(s + p)⊗t₁ᵤ pseudo-Jahn–Teller model: bounds on ⟨N⟩

A level |s⟩ (σz = −1) and three degenerate levels |i⟩ (σz = +1) are mixed by three degenerate vibrations aᵢ. Their number of quanta, N = Σaᵢ†aᵢ, has no cut-off, and in units of one quantum
H = N + 1.5σz + 0.4Σᵢ(|s⟩⟨i| + |i⟩⟨s|)(aᵢ + aᵢ†).
Enclose ⟨N⟩ in the lowest of the states that H connects to |s⟩ with no quanta.

Bounds are rounded outwards (lower ones down, upper ones up), and pivots are rounded down. Widths come from the printed numbers.

Rotations and reflections leave one state for each N: (Σaᵢ†²)ʲ on the starting state for N = 2j, and Σaᵢ†|i⟩⟨s| on that for N = 2j+1. Raising an |s⟩ state gives Σaᵢaᵢ† = N + 3 as the squared norm, and lowering it gives N. In this chain d(n) = ⟨n|H|n⟩ and β(n) = ⟨n−1|H|n⟩², counting sites from 0.
d(2j) = 2j − 1.5, β(2j) = 0.16(2j).
d(2j+1) = (2j+1) + 1.5 = 2j + 2.5, β(2j+1) = 0.16(2j+3).
Thus d = −1.5, 2.5, 0.5, 4.5, 2.5, 6.5, 4.5, 8.5, … and β = 0, 0.48, 0.32, 0.8, 0.64, 1.12, 0.96, 1.44, ….

The lowest state is a trial state for H + εN, whose lowest level therefore obeys E(ε) ≤ E(0) + ε⟨N⟩. So E(0) is needed from above, and E(±ε) from below. The state ψ = (100, −17, 5, −1) has Σψ² = 10315 and Σdψ² = −15000 + 722.5 + 12.5 + 4.5 = −14260.5, and the links subtract 2(1700√0.48 + 85√0.32 + 5√0.8) ≥ 2460.6, so ⟨H⟩ ≤ (−14260.5 − 2460.6)/10315 ≤ −1.621. Its own value of N, (289 + 50 + 3)/10315 ≈ 0.0332, is no bound.

For ε = 0.05, d(2j) = 2.1j − 1.5 and d(2j+1) = 2.1j + 2.55. For any weight q > 0, a link can lower the energy by at most qψ(n)² + (β/q)ψ(n−1)², by a completed square. So H ≥ diag R, with R(n) = d(n) − q(n) − β(n+1)/q(n+1) and q(0) = 0. The weights q(2j) = 0.8(2j) and q(2j+1) = 0.8(2j+3) give
R(2j) = 2.1j − 1.5 − 0.8(2j) − 0.2 = 0.5j − 1.7,
R(2j+1) = 2.1j + 2.55 − 0.8(2j+3) − 0.2 = 0.5j − 0.05.
Beyond site 3, R(n) ≥ R(4) = −0.7 ≥ x = −1.6197, so there the pivots of H − x, eliminated inwards by p(n) = d(n) − x − β(n+1)/p(n+1), are at least q(n). From q(4) = 3.2, rounding down:
p(3): 6.2697 − 0.64/3.2 → 6.0697
p(2): 2.2197 − 0.8/6.0697 → 2.0878
p(1): 4.1697 − 0.32/2.0878 → 4.0164
p(0): 0.1197 − 0.48/4.0164 → 0.0001
All are positive, so E(0.05) ≥ −1.6197.

For ε = −0.05, d(2j) = 1.9j − 1.5 and d(2j+1) = 1.9j + 2.45. The same q gives R(2j) = 0.3j − 1.7 and R(2j+1) = 0.3j − 0.15. Beyond site 3, R(n) ≥ R(4) = −1.1 ≥ x = −1.6231, and from q(4) = 3.2:
p(3): 5.9731 − 0.64/3.2 → 5.7731
p(2): 2.0231 − 0.8/5.7731 → 1.8845
p(1): 4.0731 − 0.32/1.8845 → 3.9032
p(0): 0.1231 − 0.48/3.9032 → 0.0001
So E(−0.05) ≥ −1.6231.

Hence ⟨N⟩ ≥ (−1.6197 + 1.621)/0.05 = 0.026 and ⟨N⟩ ≤ (−1.621 + 1.6231)/0.05 = 0.042. With more digits in the energies, and ⟨N⟩ ≈ 0.0346 as the scale:
last site kept | ε | lower | upper | width/⟨N⟩
1 | ±0.1 | −0.03 | 0.09 | 3.5
1 | ±0.01 | −0.55 | 0.61 | 34
1 | ±0.001 | −5.8 | 5.9 | 338
3 | ±0.1 | 0.0331 | 0.0363 | 0.092
3 | ±0.01 | 0.0333 | 0.0359 | 0.075
3 | ±0.001 | 0.023 | 0.046 | 0.66
6 | ±0.1 | 0.0332 | 0.0362 | 0.087
6 | ±0.01 | 0.03445 | 0.03475 | 0.0087
6 | ±0.001 | 0.034583 | 0.034614 | 9.0e-4

The curvature −E″(0) ≈ 0.029 adds about 0.029|ε| to the width at small ε, while errors in the energies are divided by |ε|. From the row with last site 6 and ε = ±0.001, 0.034583 ≤ ⟨N⟩ ≤ 0.034614.